Certified correlations of the spin-(1, 2) Heisenberg asymmetric sawtooth chain

Each cell n ∈ ℤ has spins aₙ and bₙ of lengths 1 and 2 (ħ = 1), and

H = Σₙ [aₙ·bₙ + 0.75 bₙ·aₙ₊₁ + 0.25 aₙ·aₙ₊₁].

Bound the mean of O = bₙ·aₙ₊₁, averaged over n, in every ground state, and then other correlations.

Bounds are rounded outwards (lower ones down, upper ones up). Widths come from the printed bounds.

The spectrum of O runs from −3 to 2. A matrix-product state of bond dimension χ = 32 has energy at most U = −4.0987 per cell. A ground state of H is a trial state for H + tΣₙO, so if that operator's energy is at least L(t), then t⟨O⟩ ≥ L(t) − U.

For t = 0.5, that operator is the sum of the translates of

K = 0.11 a₁·b₁ + 0.89 a₂·b₂ + 1.25 b₁·a₂ + 0.25 a₁·a₂.

The lowest sectors of K begin at −5.4073 for total spin 2, −5.403 for 3 and −5.374 for 4. So ⟨O⟩ ≥ (−5.408 + 4.0987)/0.5 ≥ −2.619.

For t = −0.25, take

K = 0.11 a₁·b₁ + 0.89 a₂·b₂ + 0.5 b₁·a₂ + 0.25 a₁·a₂.

The lowest sectors of K begin at −3.598 for total spin 2, −3.590 for 3 and −3.519 for 4. So ⟨O⟩ ≤ (−3.598 + 4.0987)/(−0.25) ≤ −2.002.

Averaged over translations, any state's density matrix on the consecutive sites a₁, b₁, a₂, b₂, a₃, b₃ (written a₁…b₃) has equal marginals on its first and last four spins. Minimizing the energy over all such matrices, at round values of t picked with hindsight from the optimization below, gives:

t | L(t) | ⟨O⟩
−0.2 | −3.6758 | ≤ −2.114
−0.1 | −3.8852 | ≤ −2.135
−0.05 | −3.9947 | ≤ −2.080
0.1 | −4.3382 | ≥ −2.395
0.2 | −4.5773 | ≥ −2.393
0.5 | −5.330 | ≥ −2.463

With t optimized for each side, and shown rounded, the interval closes as follows. Each row rests on separate certificates, which are not printed. At infinite t, H drops out, which leaves a bound on O alone, such as an end of its spectrum. Widths are fractions of the operator's spectral range.

best cluster tried of each length, by L(0) | L(0) | best t (lower, upper) | ⟨O⟩ | width | time
a₁b₁a₂ | −5.00001 | ∞, −0.659 | −3 to −1.632 | 27% | 0.07 s
a₁…b₂ | −4.150 | 0.45, −0.264 | −2.615 to −2.005 | 12% | 0.1 s
b₁…b₃ | −4.137 | 0.397, −0.232 | −2.531 to −2.030 | 10% | 0.5 s
a₁…b₃ | −4.1069 | 0.143, −0.118 | −2.388 to −2.137 | 5.0% | 2 s

Without any U, a₁…b₃ allows −3 to 2; with U = −3.24999 (χ = 1), −2.984 to −0.361; with U = −4.019 (χ = 2), −2.616 to −1.790; with U = −4.0958 (χ = 4), −2.406 to −2.114.

The same method bounds other means. The last two columns, from the density matrix that gives L(0) and from the trial state, are uncertified.

operator | spectral range | proved on a₁…b₃ | width | at L(0) | trial state
aₙ·bₙ | 5 | −2.696 to −2.518 | 3.6% | −2.612 | −2.607
bₙ·aₙ₊₁ | 5 | −2.388 to −2.137 | 5.0% | −2.269 | −2.251
aₙ·aₙ₊₁ | 3 | 0.759 to 0.881 | 4.1% | 0.826 | 0.788
(aₙ·bₙ)² | 8 | 7.238 to 7.850 | 7.7% | 7.557 | 7.538
(bₙ·aₙ₊₁)² | 8 | 6.210 to 6.899 | 8.6% | 6.561 | 6.511
bₙ·bₙ₊₁ | 10 | 3.505 to 3.757 | 2.5% | 3.643 | 3.561
aₙ·bₙ₊₁ | 5 | −1.742 to −1.382 | 7.2% | −1.589 | −1.458
bₙ·aₙ₊₂ | 5 | −1.742 to −1.320 | 8.4% | −1.589 | −1.412
aₙ·aₙ₊₂ | 3 | 0.448 to 0.881 | 14% | 0.826 | 0.579

These averages over n have consequences. The spins aₙ and bₙ are entangled for at least some n, as −2.518 < −2, the limit for separable states. The spins bₙ and aₙ₊₁ are entangled for at least some n, as −2.137 < −2. The term 0.25 aₙ·aₙ₊₁ has a positive mean energy, at least 0.189.